Ground-state bootstrap of a pair of quartic oscillators

On the whole of ℝ², with ħ = 1, H = ½(p_x² + p_y²) + V and
  V = 0.1(x⁴ + y⁴) + 0.25x²y².
Bound the ground energy E₀ on both sides.

Bounds, including derived ones, are rounded outwards (lower ones down, upper ones up). Widths, growth factors and percentages come from the printed numbers, and keep two significant digits.

Expanded, V = 0.1x⁴ + 0.25x²y² + 0.1y⁴. The ground state is invariant under y → −y, x → −x and (x, y) → (y, x). The partial derivatives of V are
  V_x = 0.4x³ + 0.5xy²
  V_y = 0.5x²y + 0.4y³
Stationarity, ⟨[H, O]⟩ = 0, gives
  O = xp_x: ⟨p_x²⟩ = 0.4⟨x⁴⟩ + 0.5⟨x²y²⟩
So E₀ = ⟨ε⟩, with ε = 0.3x⁴ + 0.75x²y² + 0.3y⁴.

Every state has ⟨O†O⟩ ≥ 0, and the ground state also has ⟨O†[H, O]⟩ ≥ 0, as O cannot lower its energy. For O = ∂_x + W, with a polynomial W, these are ⟨P⟩ ≥ 0 and ⟨N⟩ ≥ 0, where
  P = xV_x + W² − W_x, N = ½V_xx − 2WV_x + 0.5|∇W|², and likewise in the other variables.

From below:
  O = ∂_x + 0.7x: P₁ = 0.4x⁴ + 0.5x²y² + 0.49x² − 0.7
  O = ∂_y + 0.7y: P₂ = 0.5x²y² + 0.4y⁴ + 0.49y² − 0.7
  ε − 0.5P₁ − 0.5P₂ = 0.1x⁴ + 0.25x²y² + 0.1y⁴ − 0.245x² − 0.245y² + 0.7
This equals 0.544 + 0.052x²y² + vᵀGv, where the positive pivots of G's Gaussian elimination show that it is a sum of squares:
  v = (y², x², 1), G = [0.1, 0.099, −0.1225; 0.099, 0.1, −0.1225; −0.1225, −0.1225, 0.156], pivots ≈ 0.10, 0.0020, 0.0052
Hence E₀ ≥ 0.544.

From above:
  O = ∂_x + 1.2x: N₃ = −0.96x⁴ − 1.2x²y² + 0.6x² + 0.25y² + 0.72
  O = ∂_y + 1.2y: N₄ = −1.2x²y² − 0.96y⁴ + 0.25x² + 0.6y² + 0.72
  −ε − 0.4N₃ − 0.4N₄ = 0.084x⁴ + 0.21x²y² + 0.084y⁴ − 0.34x² − 0.34y² − 0.576
This equals −0.93 + 0.044x²y² + vᵀGv:
  v = (y², x², 1), G = [0.084, 0.083, −0.17; 0.083, 0.084, −0.17; −0.17, −0.17, 0.354], pivots ≈ 0.084, 0.0020, 0.0079
Hence E₀ ≤ 0.93.

From below:
  O = ∂_x + 0.605x + 0.133x³ + 0.165xy²: P₅ = 0.017689x⁶ + 0.04389x⁴y² + 0.027225x²y⁴ + 0.56093x⁴ + 0.69965x²y² − 0.032975x² − 0.165y² − 0.605
  O = ∂_x + 0.605x + 0.133x³ + 0.165xy²: N₆ = −0.1064x⁶ − 0.265x⁴y² − 0.165x²y⁴ − 0.4043995x⁴ − 0.484715x²y² + 0.0136125y⁴ + 0.841395x² + 0.349825y² + 0.1830125
  O = ∂_y + 0.605y + 0.165x²y + 0.133y³: P₇ = 0.027225x⁴y² + 0.04389x²y⁴ + 0.017689y⁶ + 0.69965x²y² + 0.56093y⁴ − 0.165x² − 0.032975y² − 0.605
  O = ∂_y + 0.605y + 0.165x²y + 0.133y³: N₈ = −0.165x⁴y² − 0.265x²y⁴ − 0.1064y⁶ + 0.0136125x⁴ − 0.484715x²y² − 0.4043995y⁴ + 0.349825x² + 0.841395y² + 0.1830125
  ε − 0.605P₅ − 0.101N₆ − 0.605P₇ − 0.101N₈ = 0.000044555x⁶ + 0.000405425x⁴y² + 0.000405425x²y⁴ + 0.000044555y⁶ + 0.000106837x⁴ + 0.00133593x²y² + 0.000106837y⁴ − 0.000538345x² − 0.000538345y² + 0.695081475
This equals 0.6942 + Σ vᵀGv:
  v = (y², x², 1), G = [0.000268837, 0.000247965, −0.0003691725; 0.000247965, 0.000268837, −0.0003691725; −0.0003691725, −0.0003691725, 0.000881475], pivots ≈ 2.7×10⁻⁴, 4.0×10⁻⁵, 3.5×10⁻⁴
  v = (xy², x³, x), G = [0.000603425, −0.0000972875, 0.00021; −0.0000972875, 0.000044555, −0.000081; 0.00021, −0.000081, 0.0002], pivots ≈ 6.0×10⁻⁴, 2.9×10⁻⁵, 5.0×10⁻⁵
  v = (y³, x²y, y), G = [0.000044555, −0.000099, −0.000081; −0.000099, 0.0006, 0.00021; −0.000081, 0.00021, 0.0002], pivots ≈ 4.5×10⁻⁵, 3.8×10⁻⁴, 5.0×10⁻⁵
Hence E₀ ≥ 0.6942.

Give weight 1 to x and y and weight 2 to each momentum. Both conditions, for all O up to a total weight, and stationarity, for products of two such O, form a semidefinite program in the moments. Its least and greatest ⟨H⟩ bound E₀, and its duals are checked exactly. The width between the bounds is relative to the zero-point energy, E₀ − min V ≈ 0.700.

constraints | free moments | lower | upper | width | seconds
⟨V⟩ with position moments only | 3 | 0 | none | — | 0.01
weight 2, without ⟨O†[H, O]⟩ ≥ 0 | 3 | 0.552 | none | — | 0.02
weight 2 (8 operators) | 3 | 0.552 | 0.914 | 0.52 | 0.03
weight 3 (16 operators) | 6 | 0.6982 | 0.718 | 0.028 | 0.05
weight 4 (30 operators) | 10 | 0.6995254 | 0.69981 | 4.1×10⁻⁴ | 0.1
weight 5 (50 operators) | 15 | 0.699531625 | 0.69953191 | 4.1×10⁻⁷ | 0.2
weight 6 (80 operators) | 21 | 0.699531634 | 0.699531637 | 4.3×10⁻⁹ | 0.5

Trial states give E₀ ≤ 0.7031 (Hartree product) and E₀ ≤ 0.699531635 (44 oscillator states a variable). The bootstrap's upper bound passes the first at weight 4.

With constraints left out at weight 4, each bound's distance from the opposite end of the best interval, [0.699531634, 0.699531635], grows by the factor in brackets:

restriction | lower | upper
no product of two momenta | 0.699483 (×7.8) | 0.69981 (×1.0)
no O above weight 2 mixes variables | 0.6948 (×760) | 0.717 (×63)
⟨O†O⟩ only without momenta | 0.520 (×29000) | 0.722 (×81)
⟨O†[H, O]⟩ ≥ 0 only to weight 3, stationarity kept | 0.6982 (×210) | 0.718 (×66)
⟨O†O⟩ only to weight 3 | 0.6984 (×180) | 0.7041 (×16)

The same constraints bound other means. The further columns are uncertified.

mean of | certified at weight 4 | a loose optimum at weight 2, without ⟨O†[H, O]⟩ ≥ 0 | Hartree product state
x² | [0.5450, 0.5461] | 0.68 | 0.54
x²y² | [0.2698, 0.2716] | 0 within 10⁻⁴ | 0.29
x⁴ | [0.8267, 0.8288] | 0.92 | 0.81
p_x² | [0.46635, 0.46654] | 0.37 | 0.47

The covariance of x² and y² is in [−0.0285, −0.0254], so they are anticorrelated. O = x − 0.03x³ − 0.04xy² has zero mean, ⟨O[H, O]⟩ ≤ 0.4351 and ⟨O²⟩ ≥ 0.4769, so E₁ − E₀ ≤ 0.913 (diagonalization gives 0.910). A Gaussian with variances 0.53 and 0.53 gives E₀ ≤ 0.7105, above the best upper bound by 1.6% of the zero-point energy.